Elementary eigenfunctions of an electron and the charges 13 and −5 at E = −2

An electron in ℝ³ has H = −½Δ − 13/r_A + 5/r_B in atomic units, with A and B fixed R apart. In ξ = (r_A+r_B)/R and η = (r_B−r_A)/R, some eigenfunctions are an exponential times a polynomial. At which distances does that happen for axial angular momentum 2 and energy −2? Which levels are these, and what bounds follow at other R?

Bounds are rounded outwards (lower ones down, upper ones up). Slacks come from the printed bounds.

Put p = R and ψ = (x+iy)²f(ξ)g(η), with AB along z. Then 2r_Ar_B(H + 2) acts on fg as X + Y, where
X = −(ξ²−1)∂² − 6ξ∂ + p²(ξ²−1) − 8pξ and Y = −(1−η²)∂² + 6η∂ + p²(1−η²) − 18pη,
the last coefficients being R times the charges' sum 8 and difference 18. A solution needs Xf = αf and Yg = −αg. With s = ξ − 1, X acts as follows on the powers of s that multiply e^(−ps):
1 → −2p − 2ps,
s → −6 + (2p − 6)s.
So it keeps polynomials of degree 1. In w = −η − 1, −Y has the same form, and keeps those of degree 6:
1 → −12p − 12pw,
w → −6 + (−8p − 6)w − 10pw²,
w² → −16w + (−4p − 14)w² − 8pw³,
w³ → −30w² − 24w³ − 6pw⁴,
w⁴ → −48w³ + (4p − 36)w⁴ − 4pw⁵,
w⁵ → −70w⁴ + (8p − 50)w⁵ − 2pw⁶,
w⁶ → −96w⁵ + (12p − 66)w⁶.

The leading minors of α minus the first tridiagonal matrix are
α + 2p,
α² + 6α − 4p².
The leading minors of α minus the second tridiagonal matrix begin
α + 12p,
α² + 20pα + 6α + 96p²,
α³ + 24pα² + 20α² + 176p²α + 144pα + 84α + 384p³ − 576p²,
α⁴ + 24pα³ + 44α³ + 176p²α² + 480pα² + 564α² + 384p³α − 1152p²α + 2016pα + 2016α − 13824p³ − 13824p².
Eliminating α, the two determinants share a root, for p ≠ 0, exactly when 3969p⁸ − 2019186p⁶ + 278781100p⁴ − 6045591240p² + 32163674400 = 0. That has 4 positive roots. The zeros of f on ξ > 1 and of g on |η| < 1 then say which level it is, by Sturm's theorem, and it is named after its united-atom limit.

p ≈ 2.886, R₀ in [2.8861, 2.8862], α ≈ 3.51: f ≈ (ξ−1.65)e^(−pξ) has one node and g ≈ (η+4.39)(η+3.15)(η+2.29)(η+1.68)(η+1.25)(η−0.73)e^(pη) has one node, so this is 5fδ.
p ≈ 4.097, R₀ in [4.0971, 4.0972], α ≈ −11.73: f ≈ (ξ+0.70)e^(−pξ) has no node and g ≈ (η+3.02)(η+2.17)(η+1.60)(η+1.23)(η−0.55)(η−0.85)e^(pη) has 2 nodes, so this is 5gδ.
p ≈ 14.80, R₀ in [14.799, 14.8], α ≈ 26.75: f ≈ (ξ−1.11)e^(−pξ) has one node and g ≈ (η+1.47)(η+1.26)(η+1.13)(η+1.05)(η−0.83)(η−0.94)e^(pη) has 2 nodes, so this is 6gδ.
p ≈ 16.27, R₀ in [16.266, 16.267], α ≈ −35.67: f ≈ (ξ+0.91)e^(−pξ) has no node and g ≈ (η+1.32)(η+1.15)(η+1.05)(η−0.75)(η−0.88)(η−0.96)e^(pη) has 3 nodes, so this is 6hδ.

By the virial theorem the product RE falls along a level as R grows. So (−2)R₀/R is a lower bound at every R < R₀, and an upper bound at every R > R₀. Here it is beside enclosures from long Laguerre and Legendre series with proved tails, the slack being its distance from their nearer end:
level | R | bound | enclosure | slack/(−E)
5fδ | 2.7 | E ≥ −2.138 | [−1.944, −1.943] | 10%
5fδ | 3 | E ≤ −1.924 | [−2.033, −2.032] | 5.3%
5gδ | 4 | E ≥ −2.049 | [−1.972, −1.971] | 3.9%
5gδ | 4.5 | E ≤ −1.820 | [−2.111, −2.110] | 14%
6gδ | 14 | E ≥ −2.115 | [−1.981, −1.980] | 6.8%
6gδ | 15 | E ≤ −1.973 | [−2.005, −2.004] | 1.5%
6hδ | 15 | E ≥ −2.169 | [−1.968, −1.967] | 10%
6hδ | 17 | E ≤ −1.913 | [−2.017, −2.016] | 5.1%